The anatomy of a DQG certificate for LiSiH₂, (7e, 10o)

The model geometry is planar C2v, with these bond lengths in Å: Li–Si 2.38; each Si–H 1.51. Angle: H1–Si–H2 102°. H is the Coulomb Hamiltonian of 7 electrons in the 10 natural orbitals of a ²B₁ CASSCF/cc-pVDZ solution, with 6 inner orbitals (4 a₁, 1 b₁, 1 b₂) kept full. This finite model is defined by its integrals in double precision, and its lower bounds say nothing about the continuum.

Orbitals (C2v labels; main atomic weights; outer means beyond the valence shells):
1 (a₁): σ(Si–H); Si 3s 53%, H 1s 40%
2 (b₂): σ(Si–H); H 1s 58%, Si 3p 41%
3 (a₁): σ(Li–Si); Si 3p 59%, Si 3s 15%
4 (b₁): Si 3pπ
5 (b₂): σ*(Si–H); Si 3p 55%, H 1s 37%
6 (a₁): σ*(Si–H); H 1s 43%, Si 3p 23%, non-valence 10%
7 (b₁), 8 (a₁), 9 (a₁): outer Si d
10 (b₂): outer

The determinant Φ with occupations |2221000000⟩ and unpaired spins up lies at −297.4956 hartree. E is H's lowest doublet eigenvalue, in millihartree (mEh) from there, and −E will be called the correlation energy. Which spin and symmetry blocks of the D, Q and G conditions carry the lower bound, and which squares hold its slack?

Energy bounds are rounded outwards (lower ones down, upper ones up). The gaps and percentages that follow come from the printed numbers, except the channels' shares in Φ and Ψ, which are rounded to add up to 100%.

⟨H⟩ is linear in the one- and two-electron density matrices (the moments), so its minimum under conditions that every state obeys is a lower bound, here certified in interval arithmetic. The minimizing moments are called the optimum. With annihilators a, occupations n = a†a and their total N, ⟨B†B⟩ ≥ 0 for any linear combination B of monomials aa (D), a†a† (Q) or a†a (G). The moments are averaged over the doublet (Φ's and Ψ's below, too), and obey the sum rules ⟨S²⟩ = 3/4 and ⟨X(N − 7)⟩ = 0 for X = 1 or a†a. So the 7 electrons form 15/2 singlet and 27/2 triplet pairs, and the 13 holes 24 and 54. The singlet operators are P(p,q) = (a_p↑a_q↓ + a_q↑a_p↓)/√2, P(p,p) = a_p↑a_p↓ and C(p,q) = (a†_p↑a_q↑ + a†_p↓a_q↓)/√2, and the triplets are represented by R(p,q) = a_p↑a_q↑ and M(p,q) = a†_p↑a_q↓. Each condition thus splits into a singlet and a triplet channel, which are matrices with a row for each operator.

Full CI (3,430 ²B₁ functions) gives a state Ψ with the leading weights |2221000000⟩ 0.937, |2201200000⟩ 0.0065, |2111110000⟩ 0.0050, |1221010000⟩ 0.0040, |2021200000⟩ 0.0033, |2021020000⟩ 0.0031 and occupations 1.976, 1.963, 1.949, 0.997, 0.040, 0.033, 0.014, 0.013, 0.008, 0.007. Ψ proves E ≤ −69.9 and is numerically exact, so a lower bound's gap to that is its own slack. DQG gives E ≥ −96.2 in 1 s, a gap of 26.3 mEh, or 38% of the correlation energy.

The multipliers found write H − L = Σ w B†B, with L the bound and w ≥ 0 in mEh, up to the sum rules and the spin average. So in Φ the squares add up to −L = 96.2 mEh. These are the largest, with the leading terms of each normalized B (all such details are uncertified).
block | terms of B that annihilate Φ | its other terms | w | ⟨B†B⟩ in Φ | product
G singlet B₁ | 0.56 C(3,7) − 0.45 C(4,9) − 0.38 C(1,4) + … | −0.11 C(4,1) − 0.10 C(6,4) − 0.08 C(4,3) − 0.07 C(9,4) + 0.07 C(7,3) + … | 545 | 0.021 | 11.4
G singlet A₁ | 0.44 C(4,7) + 0.41 C(3,8) − 0.32 C(1,3) + … | −0.24 C(3,3) + 0.15 C(2,2) + 0.13 C(1,1) + 0.09 C(7,4) − 0.09 C(4,4) + … | 732 | 0.015 | 11.0
G singlet B₂ | 0.43 C(1,2) − 0.38 C(3,5) + 0.33 C(6,10) + … | −0.08 C(5,3) − 0.05 C(6,2) + 0.04 C(8,2) − 0.03 C(9,2) − 0.01 C(10,3) + … | 713 | 0.012 | 8.56
Q singlet A₁ | 0.71 P†(1,1) + 0.59 P†(2,2) − 0.22 P†(1,3) + … | 0.09 P†(6,6) + 0.08 P†(5,5) + 0.07 P†(8,8) + 0.04 P†(7,7) + 0.04 P†(4,7) + … | 286 | 0.025 | 7.15
That is 40% of the sum.

In Ψ they add up to the gap, and the bound would be exact if every B annihilated Ψ. These are the largest there.
block | terms of B that annihilate Φ | its other terms | w | ⟨B†B⟩ in Ψ | product
G singlet A₁ | 0.44 C(4,7) + 0.41 C(3,8) − 0.32 C(1,3) + … | −0.24 C(3,3) + 0.15 C(2,2) + 0.13 C(1,1) + 0.09 C(7,4) − 0.09 C(4,4) + … | 732 | 0.0026 | 1.90
G singlet B₂ | 0.43 C(1,2) − 0.38 C(3,5) + 0.33 C(6,10) + … | −0.08 C(5,3) − 0.05 C(6,2) + 0.04 C(8,2) − 0.03 C(9,2) − 0.01 C(10,3) + … | 713 | 0.0022 | 1.57
G singlet B₁ | 0.56 C(3,7) − 0.45 C(4,9) − 0.38 C(1,4) + … | −0.11 C(4,1) − 0.10 C(6,4) − 0.08 C(4,3) − 0.07 C(9,4) + 0.07 C(7,3) + … | 545 | 0.0026 | 1.42
Q singlet A₁ | 0.71 P†(1,1) + 0.59 P†(2,2) − 0.22 P†(1,3) + … | 0.09 P†(6,6) + 0.08 P†(5,5) + 0.07 P†(8,8) + 0.04 P†(7,7) + 0.04 P†(4,7) + … | 286 | 0.0034 | 0.972
That is 22% of the sum.

Each channel's share of those two sums, over all its squares before rounding, and the bound without it:
channel | rows | in Φ | in Ψ | E ≥ without it | factor on the gap
D singlet | 55 | 19% | 16% | −111.5 | ×1.58
D triplet | 45 | 1% | 9% | −101.2 | ×1.19
Q singlet | 55 | 14% | 9% | −100.4 | ×1.16
Q triplet | 45 | < 1% | < 1% | −96.2 | ×1.00
G singlet | 100 | 48% | 42% | −294 | ×8.52
G triplet | 100 | 18% | 24% | −107.0 | ×1.41

Without the G singlet, the optimum violates G, for example on orbitals 5 [σ*(Si–H)] and 8 [outer Si d]. Take B₁ = a†₅↑a₈↑ and B₂ = a†₅↓a₈↓.
rounded mean of | Ψ | optimum
B₁†B₁ = (1−n₅↑)n₈↑ = n₈↑ − n₅↑n₈↑ | 0.006 | −0.009
B₂†B₂ = (1−n₅↓)n₈↓ = n₈↓ − n₅↓n₈↓ | 0.006 | −0.009
B₁†B₂ = a†₈↑a₅↑a†₅↓a₈↓ = −a†₅↓a†₈↑a₈↓a₅↑ | 0.000 | −0.030
The last column's −0.009 for B₁ is already impossible, and the cross term makes it worse. For B = B₁ + B₂, ⟨B†B⟩ = −0.009 − 0.009 − 2×0.030 = −0.078, against 0.012 in Ψ.

Without the D singlet, the optimum violates D, for example on orbitals 4 [Si 3pπ] and 5 [σ*(Si–H)]. Take B₁ = a₅↓a₅↑ and B₂ = a₄↓a₄↑.
rounded mean of | Ψ | optimum
B₁†B₁ = n₅↑n₅↓ | 0.011 | 0.014
B₂†B₂ = n₄↑n₄↓ | 0.003 | 0.010
B₁†B₂ = a†₅↑a†₅↓a₄↓a₄↑ | 0.000 | −0.062
In the last column the cross term's size exceeds the Cauchy–Schwarz limit √(0.014×0.010) = 0.012. For B = B₁ + B₂, ⟨B†B⟩ = 0.014 + 0.010 − 2×0.062 = −0.100, against 0.014 in Ψ.

Without the G triplet, the optimum violates G, for example on orbital 1 [σ(Si–H)]. For B = a†₁↑a₁↓, B†B = (1−n₁↑)n₁↓ = n₁↓ − n₁↑n₁↓ has the mean 0.008 in Ψ, but −0.012 in that optimum.

Without the D triplet, the optimum violates D, for example on orbitals 4 [Si 3pπ] and 7 [outer Si d]. For B = a₇↑a₄↑, B†B = n₄↑n₇↑ has the mean 0.0027 in Ψ, but −0.0020 in that optimum.

Without the Q singlet, the optimum violates Q, for example on orbitals 3 [σ(Li–Si)] and 4 [Si 3pπ]. Take B₁ = a†₃↑a†₃↓ and B₂ = a†₄↑a†₄↓.
rounded mean of | Ψ | optimum
B₁†B₁ = (1−n₃↑)(1−n₃↓) = 1 − n₃↑ − n₃↓ + n₃↑n₃↓ | 0.015 | 0.019
B₂†B₂ = (1−n₄↑)(1−n₄↓) = 1 − n₄↑ − n₄↓ + n₄↑n₄↓ | 0.007 | 0.006
B₁†B₂ = a₃↓a₃↑a†₄↑a†₄↓ = a†₄↑a†₄↓a₃↓a₃↑ | 0.000 | −0.067
In the last column the cross term's size exceeds the Cauchy–Schwarz limit √(0.019×0.006) = 0.011. For B = B₁ + B₂, ⟨B†B⟩ = 0.019 + 0.006 − 2×0.067 = −0.109, against 0.022 in Ψ.

Dropping a single symmetry block of G gives these lower bounds, and factors on the gap.
symmetry | rows | singlet | triplet
A₁ | 38 | −184.7 (×4.37) | −103.6 (×1.28)
A₂ | 12 | −96.6 (×1.02) | −96.2 (×1.00)
B₁ | 20 | −123.9 (×2.05) | −96.8 (×1.02)
B₂ | 30 | −133.0 (×2.40) | −99.4 (×1.12)